Two spinless fermions in a row of four wells, in one dimension

Two spinless fermions (ħ = m = 1) move in the continuum on the whole line, in the potential v(x) = −4 exp(−(x + 3.75)²/0.5625) − 4 exp(−(x + 1.25)²/0.5625) − 4 exp(−(x − 1.25)²/0.5625) − 4 exp(−(x − 3.75)²/0.5625). They have the Rydberg-dressed repulsion w(r) = 1/[1 + r⁶]. E is the lowest level, and E′ the second level.

Bounds, including those on v and orbital energies, are rounded outwards (lower ones down, upper ones up). Tabulated gaps come from the printed numbers.

Cutting the line at ±7 with Neumann conditions can only lower E, and v ≥ −0.001 outside. With one or two particles out there, their repulsion dropped and the rest bounded as below, the energy is at least −2.551 − 0.001 = −2.552 or −2 × 0.001 = −0.002. So a lower bound for |x| < 7 holds on the whole line, up to −2.552.

Inside the cuts, orbitals 1 to 4 have energies of at least −2.5510, −2.4956, −2.4224, −2.3589. Dropping w gives E ≥ −2.5510 − 2.4956 = −5.0466.

A preliminary trial state gives E ≤ −5.03. Bazley's inequality w ≥ P[P(w + c)⁻¹P]⁻¹P − c holds for any projection P and shift c > 0. If P keeps the orbital products with energy under the cutoff −5.03 + c, all others stay at or above −5.03, and a finite matrix gives the bound. For the orbitals (1,2) alone, ⟨w⟩ ≈ 0.182 − 0.174 ≈ 0.008 would become 1/9.679 − 0.1 ≈ 0.003 at c = 0.1. The cutoff −4.93 keeps (1,2) and (1,3), where 1/(w + 0.1) ≈ [[9.679, 0], [0, 9.483]]. From unrounded entries and orbital energies, H becomes [[−5.0432, 0], [0, −4.9678]], which gives −5.044. The best trial state's main configurations in the first eight orbitals have these uncertified weights.
orbitals | energy | in that matrix's lowest state | in the best trial state
(1,2) | −2.5510 − 2.4956 = −5.0466 | 1.0000 | 0.9950
(2,3) | −2.4956 − 2.4224 = −4.9180 | left out | 0.0035
(3,4) | −2.4224 − 2.3589 = −4.7813 | left out | 0.0008
(1,4) | −2.5510 − 2.3589 = −4.9099 | left out | 0.0005
all others | – | under 0.0005 | 0.0002

Rayleigh–Ritz with walls at ±7 gives upper bounds, and gaps are relative to w's effect, 0.00661.
c | cutoff | Neumann states | lower | upper | gap | time
0.1 | −4.93 | 2 | −5.0433 | −5.0385 | 73% | 20 ms
2 | −3.03 | 7 | −5.04030 | −5.03947 | 13% | 30 ms
5 | −0.03 | 48 | −5.04005 | −5.03989 | 2.4% | 30 ms
10 | 4.97 | 126 | −5.040006 | −5.039978 | 0.42% | 40 ms
30 | 24.97 | 442 | −5.040004 | −5.039987 | 0.26% | 0.16 s
At the fixed cutoff 4.97, c = 0.5 gives −5.040168, c = 5 gives −5.040018, c = 10 gives −5.040006 and c = 11 gives only the omitted states' 4.97 − 11 = −6.03. Altogether −5.040004 ≤ E ≤ −5.039987. Even without w, the enclosures of the orbital energies would leave a gap of 1.4×10⁻⁵.

The same method encloses the other states.
state | bound without w (inside the cuts) | main orbitals and weight | lower | upper | minus E
second level | −4.9734 | (1,3), 99% | −4.962756 | −4.962735 | [0.077231, 0.077269]
third level | −4.9180 | (2,3), 93% | −4.906742 | −4.906714 | [0.133245, 0.133290]

Other repulsions give:
w | E | E′ − E
0.1/[1 + r⁶] | [−5.04577, −5.04574] | [0.07371, 0.07377]
0.25/[1 + r⁶] | [−5.04466, −5.04463] | [0.07440, 0.07445]
0.5/[1 + r⁶] | [−5.04295, −5.04293] | [0.07544, 0.07549]
1.5/[1 + r⁶] | [−5.03754, −5.03751] | [0.07865, 0.07871]